Replacing the long-range repulsion in an acyclic C₁₂H₁₄ non-Kekulé diradical by a short-range lower bound

The molecule is C₁₂H₁₄, with the SMILES [CH2]C=CC=C(C=CC=C)C([CH2])=C. Its 12 carbons, numbered in that order, have one π orbital each, and the 11 bonds are 1–2–…–9, 10–11, 5–10 and 10–12. The Hamiltonian is H = −t Σ hᵢⱼ + U Σ nᵢ↑nᵢ↓ + Σ Vᵢⱼ(nᵢ − 1)(nⱼ − 1), where hᵢⱼ = Σσ (c†ᵢσ cⱼσ + h.c.) hops along a bond. Here t = 2.4 eV and U = 8 eV. The geometry is idealized as flat, with bonds of 1.4 Å and 120° angles; 1–2–3–4, 2–3–4–5, 3–4–5–6, 10–5–6–7, 4–5–10–11, 5–6–7–8 and 6–7–8–9 are trans. The last sum has each pair of atoms once. At r Å apart, Vᵢⱼ is the screened form U/(2√(1 + 0.6117r²)) rounded to 0.01 eV, which at the shortest distances gives 2.70 eV at 1.40 Å, 1.87 eV at 2.42 Å and 1.66 eV at 2.80 Å.

E₀ is the lowest energy of this finite Pariser–Parr–Pople model with 12 π electrons. How much of the repulsion can a short-range model keep, while staying below it as an operator?

Bounds are rounded outwards (lower ones down, upper ones up), and the uniform repulsion W is rounded down. Errors come from the printed numbers.

Up to one-body terms the repulsion is ½Σᵢⱼ Vᵢⱼnᵢnⱼ, with Vᵢᵢ = U. Some of its rows are:
atom 1: 8.00, 2.70, 1.87, 1.31, 1.02, 0.82, 0.78, 0.65, 0.60, 0.98, 0.78, 1.16
atom 2: 2.70, 8.00, 2.70, 1.87, 1.31, 1.02, 0.98, 0.78, 0.72, 1.16, 0.89, 1.31
atom 3: 1.87, 2.70, 8.00, 2.70, 1.87, 1.31, 1.16, 0.89, 0.78, 1.66, 1.16, 1.87
atom 4: 1.31, 1.87, 2.70, 8.00, 2.70, 1.87, 1.66, 1.16, 0.98, 1.87, 1.31, 1.66
atom 5: 1.02, 1.31, 1.87, 2.70, 8.00, 2.70, 1.87, 1.31, 1.02, 2.70, 1.87, 1.87
atom 6: 0.82, 1.02, 1.31, 1.87, 2.70, 8.00, 2.70, 1.87, 1.31, 1.87, 1.66, 1.31

Put xᵢ = nᵢ − 1, so that Σxᵢ = 0; all eigenvalues below are on such neutral vectors. If V − W is positive semidefinite on them, dropping ½x·(V − W)x can only lower the energy. This is Onsager's argument, and it leaves the repulsion W and a one-body potential. The simpler model's ground state, tried in the full H, also gives an upper bound. A uniform on-site W can be as large as V's least eigenvalue, 4.639 eV, whose charge pattern is (0.004, 0.05, −0.16, 0.35, −0.62, 0.36, −0.21, 0.07, −0.02, 0.49, −0.19, −0.14). With W = 4.63 eV, the dropped term's mean in H's numerical ground state is spread over V's eigenvectors as follows.

eigenvalue v | ⟨x²⟩ along it | ½(v − 4.63)⟨x²⟩
4.639 | 0.5440 | 0.002
4.847 | 0.5002 | 0.054
4.917 | 0.5127 | 0.074
5.109 | 0.4541 | 0.109
5.263 | 0.4348 | 0.138
5.703 | 0.3292 | 0.177
5.976 | 0.2245 | 0.151
6.640 | 0.1938 | 0.195
7.623 | 0.1250 | 0.187
9.715 | 0.0651 | 0.166
11.032 | 0.0450 | 0.144

A small semidefinite program then chooses, for each of three ranges, a W that is positive semidefinite on neutral vectors and makes that mean nearly least, and V − W ⪰ 0 is checked exactly after rounding. The longest-ranged W is not shown. The table has each entry where some W isn't 0.

atom or pair | V | W on-site | W up to one bond
1 | 8.00 | 5.72 | 6.56
2 | 8.00 | 4.49 | 5.95
3 | 8.00 | 4.76 | 5.04
4 | 8.00 | 4.78 | 5.34
5 | 8.00 | 4.43 | 5.47
6 | 8.00 | 4.69 | 5.25
7 | 8.00 | 4.90 | 5.18
8 | 8.00 | 4.29 | 5.98
9 | 8.00 | 6.01 | 6.35
10 | 8.00 | 4.29 | 5.43
11 | 8.00 | 5.67 | 5.66
12 | 8.00 | 5.42 | 5.88
1–2 | 2.70 | 0 | 1.10
2–3 | 2.70 | 0 | 0.35
3–4 | 2.70 | 0 | 0.22
4–5 | 2.70 | 0 | 0.43
5–6 | 2.70 | 0 | 0.43
5–10 | 2.70 | 0 | 0.41
6–7 | 2.70 | 0 | 0.25
7–8 | 2.70 | 0 | 0.42
8–9 | 2.70 | 0 | 1.02
10–11 | 2.70 | 0 | 0.38
10–12 | 2.70 | 0 | 0.57

Each interacting model's energy is certified by Barta's inequality in Lieb's cone of spin-reflection-positive states, in about 5.2 s. The best determinant found, with Sᶻ = 1, gives −18.918 eV, which is 1.922 eV above the last row's upper bound. Errors are measured from that bound, as shares of this correlation energy.

W | largest eigenvalue of V − W | dropped term's mean in H's state | Σ⟨nᵢ↑nᵢ↓⟩ in the simpler model | E₀ ≥ | E₀ ≤ | lower bound's error
none (Hartree) | 11.03 | 9.333 | degenerate | −33.257 | – | 646%
uniform on-site | 6.40 | 1.397 | 1.90 | −22.360 | −20.698 | 79%
on-site | 6.12 | 1.000 | 1.83 | −21.925 | −20.743 | 56%
up to one bond | 4.40 | 0.513 | 1.78 | −21.381 | −20.810 | 28%
up to two bonds | 2.69 | 0.283 | 1.75 | −21.133 | −20.830 | 15%
all of V | 0.00 | 0.000 | 1.71 | −20.841 | −20.840 | –

Cutting V off in the fluctuations x, while keeping the one-body potential, isn't safe. Taking U alone or U and the bonds' Vᵢⱼ as W leaves least eigenvalues of −3.36 and −3.75 eV in V − W, and gives energies of about −17.005 and −20.632 eV, both above E₀.